Free energy of the lattice gas on the body-centred cubic lattice with two types of bond

The infinite body-centred cubic lattice has a site at each integer (x,y,z). Sites that differ by (1,0,0), (0,1,0) or (0,0,1) share a bond of type 1, and those that differ by (1,1,1) share a bond of type 2. Each site holds n = 0 or 1 particles. The Boltzmann weight has a factor (2/3)^(nᵢnⱼ) for each bond of type 1, (5/3)^(nᵢnⱼ) for each bond of type 2 and 2^nᵢ for each site. Z sums these weights on a box of N sites with free boundaries. Bound p = lim (ln Z)/N, which is −βf per site.

Bounds are rounded outwards (lower ones down, upper ones up). Gaps and percentages come from the printed numbers.

Take the uniform product state. By Gibbs–Bogoliubov, p is at least any state's entropy plus its mean log weight, here ln 2 + (3/4) ln(2/3) + (1/4) ln(5/3) + (1/2) ln 2, so p ≥ 0.8633.

Order the sites by z, then y, then x, and write the weight as a product of one factor W per site, which depends on that site and on a few earlier ones, its shield. Summing over the last site turns its W into a number R(shield), and so on backwards, so each site multiplies Z by between min R and max R. Moving a positive factor from some sites in one W to their translates in another leaves p unchanged, and can make R more even. Site 0 is the origin, and its shield is the first k of 1, 2, … = (−1,0,0), (0,−1,0), (0,0,−1), (−1,−1,−1), (−1,−1,0), (−1,0,−1), (0,−1,−1), (1,−1,0), (0,1,−1), (1,0,−1), (1,1,−1), (−1,1,−1), (−2,−1,0), (−1,−2,0).

With nothing moved, only the sites that interact with site 0 matter.
W = (2/3)^(n₀n₁ + n₀n₂ + n₀n₃) · (5/3)^(n₀n₄) · 2^n₀, so R(0000) = 3, R(0001) = 1 + 10/3 = 13/3, R(0010) = R(0100) = R(1000) = 7/3, R(0011) = R(0101) = R(1001) = 29/9, R(0110) = R(1010) = R(1100) = 17/9, R(0111) = R(1011) = R(1101) = 67/27, R(1110) = 1 + 16/27 = 43/27, R(1111) = 161/81.
Hence 43/27 ≤ e^p ≤ 13/3, and 0.465 ≤ p ≤ 1.467.

At k = 4, move factors from 1 to 0; 2 to 0; 3 to 0 and 4 to 0.
W = (2/3)^(n₀n₁ + n₀n₂ + n₀n₃) · (5/3)^(n₀n₄) · 2^n₀ · (9/11)^(3n₀ − n₁ − n₂ − n₃) · (9/7)^(n₀ − n₄), so R(0000) = 2.408, R(0001) = 0.77778 + 1.82569 ≈ 2.603, R(0010) = R(0100) = R(1000) = 1.222 + 1.148 = 2.370, R(0011) = R(0101) = R(1001) = 2.438, R(0110) = R(1010) = R(1100) = 2.429, R(0111) = R(1011) = R(1101) = 2.374, R(1110) = 2.588, R(1111) = 2.408.
Hence, rounding outwards, 2.369 ≤ e^p ≤ 2.604, and 0.862 ≤ p ≤ 0.958.

Next, arbitrary moved factors are optimized for each side separately, the lower one by a local search. The upper bound is then the Markov entropy decomposition, which replaces the entropy per site by that of a site given its shield. Gaps are relative to Δ = p − 0.8633, the gain over uniformly random states, which is 0.0237 at the midpoint of the best bounds.
k | shield states | p ≥ | p ≤ | gap/Δ | time
4 | 16 | 0.863 | 0.954 | 384% | 0.1 s
5 | 32 | 0.863 | 0.920 | 241% | 0.1 s
6 | 64 | 0.863 | 0.916 | 224% | 0.1 s
7 | 128 | 0.875 | 0.916 | 173% | 0.1 s
8 | 256 | 0.875 | 0.900 | 105% | 0.2 s
10 | 1,024 | 0.8831 | 0.8912 | 34% | 0.7 s
12 | 4,096 | 0.8833 | 0.8908 | 32% | 2 s
14 | 16,384 | 0.8835 | 0.8904 | 29% | 21 s

Adding (−1,−1,0) at k = 5 divides the gap by 1.6, while adding (−1,0,−1) at k = 6 removes 7.0% of it. The table's lower bounds first beat the product state's at k = 7. The Bethe approximation, 0.8869, is not excluded by the bounds. At k = 8, the upper bound is 1.467 with nothing moved, 0.954 with one-site factors, 0.901 with pairs and 0.900 with triples, as with all factors.

The local distribution that attains the k = 14 upper bound has, uncertified, ⟨nᵢnⱼ⟩ = 0.216 on type 1, ⟨nᵢnⱼ⟩ = 0.284 on type 2 and ⟨nᵢ⟩ = 0.498, against 0.250, 0.250 and 0.500 in the product state. With the weight 2^(nᵢ) changed to w^(nᵢ), w = 8/5 gives p ≤ 0.7834 and w = 5/2 gives p ≤ 1.0056. As p is convex in ln w, with slope ⟨nᵢ⟩, chords to p ≥ 0.8835 prove 0.448 ≤ ⟨nᵢ⟩ ≤ 0.548, averaged over sites.